Width of the first band of the optical lattice 2 cos 2x

An atom on the infinite line has H = −d²/dx² + V with V = 2 cos 2x, of period π, in recoil units. Bound the width of band 1, counting the lowest as 1.

Bounds are rounded outwards (lower ones down, upper ones up). Percentages, and bounds on the width for this V, come from the printed numbers.

V is even, so by Floquet theory gap n lies between the levels aₙ and bₙ that grow out of cos nx and sin nx. Band 1 runs from a₀ to min(a₁, b₁), and bounding all three as below shows that these are a₀ and b₁. Adding the amplitudes gives V ≥ v = −2.

a₀ is the lowest level among 1, cos 2x, cos 4x, …, where
V × 1 = 2 cos 2x
V cos 2x = 1 + cos 4x
V cos 4x = cos 2x + cos 6x
Twice the mean of f(H − E)g, for f and g up to cos 4x, is the matrix

  [−2E, 2, 0]
  [2, 4 − E, 1]
  [0, 1, 16 − E]

At E = −0.4551 its pivots in Gaussian elimination (exact in sign) are 0.910, 0.0605 and −0.0844. As one is negative, min–max gives a₀ < −0.4551. On the omitted waves H − E ≥ q² + v − E, where q ≥ 6 is the wave number. So the Schur complement is at least the matrix minus Σ uuᵀ/(q² + v − E), with u each wave's column of couplings. For the lower bound take E = −0.4552:

omitted | u | denominator
cos 6x | (0, 0, 1) | 36 − 2 + 0.4552 = 34.4552

The entries that change are
(3, 3): 16.4552 − 1/34.4552 ≈ 16.42618

The pivots become 0.910, 0.0615 and 0.173. As none is negative, a₀ ≥ −0.4552.

b₁ is the lowest level among sin x, sin 3x, sin 5x, …, where
V sin x = −sin x + sin 3x
V sin 3x = sin x + sin 5x
V sin 5x = sin 3x + sin 7x
Up to sin 5x the matrix is

  [−E, 1, 0]
  [1, 9 − E, 1]
  [0, 1, 25 − E]

At E = −0.1102 its pivots are 0.110, 0.0358 and −2.83. As one is negative, b₁ < −0.1102. For the lower bound take E = −0.1103:

omitted | u | denominator
sin 7x | (0, 0, 1) | 49 − 2 + 0.1103 = 47.1103

The entries that change are
(3, 3): 25.1103 − 1/47.1103 ≈ 25.08907

The pivots become 0.110, 0.0441 and 2.42. As none is negative, b₁ ≥ −0.1103.

So 0.3448 ≤ b₁ − a₀ ≤ 0.345. With other numbers of waves in each sector:

waves | a₀ | b₁ | uncertainty/width | time
1 | [−0.74, 0.01] | [−0.15, 0.01] | 264% | 3 ms
2 | [−0.4560, −0.4494] | [−0.11029, −0.10977] | 2.1% | 5 ms
3 | [−0.455140, −0.455129] | [−0.11024884, −0.11024842] | 0.0033% | 2 ms
4 | [−0.45513861, −0.45513860] | [−0.11024882, −0.11024881] | 5.8×10⁻⁶% | 9 ms

The width therefore lies in [0.34488978, 0.34488980], about 34% of the free value 1 − 0.

A band's Wannier function is centred on x = 0 if its two edges have the same parity, and on π/2 otherwise (Kohn, Zak). Certified with up to 24 waves, and rounded outwards:

band | bottom | top | centre
1 | a₀ ≥ −0.456 | b₁ ≤ −0.110 | π/2
2 | a₁ ≥ 1.859 | b₂ ≤ 3.918 | π/2
3 | a₂ ≥ 4.371 | b₃ ≤ 9.048 | π/2

Changing one amplitude:

amplitude of cos 2x | width of band 1
0.5 | [0.773, 0.774]
1 | [0.592, 0.593]
2 | [0.344, 0.345]
4 | [0.123, 0.124]